Quantum bond vibrations in the dication of fluoranthene, C₁₆H₁₀²⁺

In a Su–Schrieffer–Heeger model without Coulomb terms, 14 π electrons in all, each of spin ½, move on 16 carbon atoms, bonded along 1–2–3–4–5–6–1, 4–15–16–7–8–9–10–11–12–13–14–15, 5–7, 11–16. The one-electron matrix h has −t on each of the 19 bonds, and each t is the coordinate of its own untruncated oscillator, with the potential (t − 1)²/κ and the quantum ω. In units of an unstrained bond's hopping, κ = 1 and ω = 0.1. Enclose the ground energy E, counted from the free oscillators' zero-point energy.

Bounds are rounded outwards (lower ones down, upper ones up), and both terms of a bond's energy are rounded so as to lower it. The tables' gaps come from the printed numbers.

At t = 1, det(x + h) = (x − 1)(x + 1)(x − 2)(x² + x − 1)(x⁵ + x⁴ − 5x³ − 3x² + 5x + 2)(x⁶ − 9x⁴ − x³ + 19x² + 2x − 9). The occupied Hückel levels are −2.569, −2.000, −1.714, −1.465, −1.141, −1.000, −0.744, which before rounding give −21.264. A Lewis structure that doubles 1–6, 2–3, 4–5, 7–16, 8–9, 10–11, 12–13, at t = 2, gives E ≤ −7·3 = −21.

At any geometry the electrons' energy is at least −tr|X| − 2μ, with X = h − μ, and tr|X| ≤ tr(A + XA⁻¹X)/2 for every matrix A > 0. That is quadratic in the t's, so H lies above a set of softened harmonic oscillators. For μ = 0 and a diagonal A, each atom adds −A/2. A bond gains −ct², with c the mean of 1/A on its two atoms, and its ground energy is −c/(1 − κc) + (ω/2)(√(1 − κc) − 1).
A = 2.6, as in McClelland's bound, gives E ≥ −16·1.3 − 19(0.625 + 0.0108) = −32.8802. Better, take A = 2.4 on the ten atoms with two bonds and 2.8 on the six atoms with three bonds:
seven bonds of type 2–2: c = 5/12, 1 − κc = 7/12, energy −0.7143 − 0.0119
six bonds of type 2–3: c = 65/168, 1 − κc = 103/168, energy −0.6311 − 0.0109
six bonds of type 3–3: c = 5/14, 1 − κc = 9/14, energy −0.5556 − 0.01
So E ≥ −(10·2.4 + 6·2.8)/2 − 7·0.7262 − 6·0.642 − 6·0.5656 = −32.729.

From above, relaxing the bonds to t = 1 + κp, with p the bond order, moves the levels to −3.90, −3.18, −2.72, −2.28, −1.80, −1.66, −1.29, at an elastic cost of 6.243. From the unrounded levels, that determinant gives E ≤ −27.419, and mixing in states with one phonon and one electron–hole pair gives E ≤ −27.522 (30 ms). The unrounded levels' HOMO–LUMO gap goes from 0.126 to 0.468. The tables give upper minus lower bound relative to the upper bound's gain over Hückel, here 6.258. The choice A = |X|, with μ at the Fermi level, makes the inequality exact at one geometry. At the relaxed one its diagonal is 2.24, 2.12, 2.15, 2.40, 2.41, 2.07, 2.27, 2.15, 2.22, 1.99, 2.53, 2.09, 2.23, 2.17, 2.35, 2.37. The first two rows are worked above, and the last bound is a separate certificate with a full matrix A.
A | E ≥ | gap
a number | −32.8802 | 86%
by number of bonds | −32.729 | 83%
|X| with every t ≈ 1.56 | no bound: the oscillators are unstable | undefined
|X| at the relaxed geometry | no bound: the oscillators are unstable | undefined
optimized (40 ms) | −28.120 | 9.6%

The optimized A leaves frequencies of 0.16 to 0.75 times ω. Against the determinant it loses 0.701, 31% of that in the potential's minimum and 69% in zero-point energy, while the phonon admixture gains 0.103. Uncertified:
bonds | Hückel p | relaxed t | mean t in the lower bound
1–2 | 0.74 | 1.73 | 1.61
1–6 | 0.53 | 1.61 | 1.61
2–3 | 0.53 | 1.46 | 1.61
3–4 | 0.62 | 1.77 | 1.59
4–5 | 0.56 | 1.49 | 1.43
4–15 | 0.40 | 1.23 | 1.42
5–6 | 0.62 | 1.54 | 1.59
5–7 | 0.40 | 1.54 | 1.42
7–8 | 0.51 | 1.41 | 1.53
7–16 | 0.52 | 1.38 | 1.46
8–9 | 0.72 | 1.79 | 1.67
9–10 | 0.56 | 1.48 | 1.61
10–11 | 0.55 | 1.55 | 1.53
11–12 | 0.55 | 1.57 | 1.53
11–16 | 0.53 | 1.51 | 1.53
12–13 | 0.56 | 1.62 | 1.61
13–14 | 0.72 | 1.69 | 1.67
14–15 | 0.51 | 1.56 | 1.53
15–16 | 0.52 | 1.65 | 1.46

one change | range of relaxed t | E ≥, relaxed A | E ≥, optimized A | E ≤ | gap
ω = 0.03 | as above | unstable | −27.766 | −27.453 | 5.1%
ω = 0.3 | as above | unstable | −28.977 | −27.683 | 20%
ω = 0.5 | as above | unstable | −29.698 | −27.812 | 29%
ω = 1 | as above | unstable | −31.247 | −28.063 | 47%
κ = 0.1 | 1.04 to 1.07 | −22.002 | −21.984 | −21.892 | 15%
κ = 0.2 | 1.08 to 1.15 | −22.734 | −22.681 | −22.519 | 13%
κ = 0.3 | 1.12 to 1.23 | unstable | −23.370 | −23.145 | 12%
κ = 1.2 | 1.25 to 1.96 | unstable | −29.484 | −28.784 | 9.3%
κ = 1.5 | 1.29 to 2.21 | unstable | −31.547 | −30.687 | 9.1%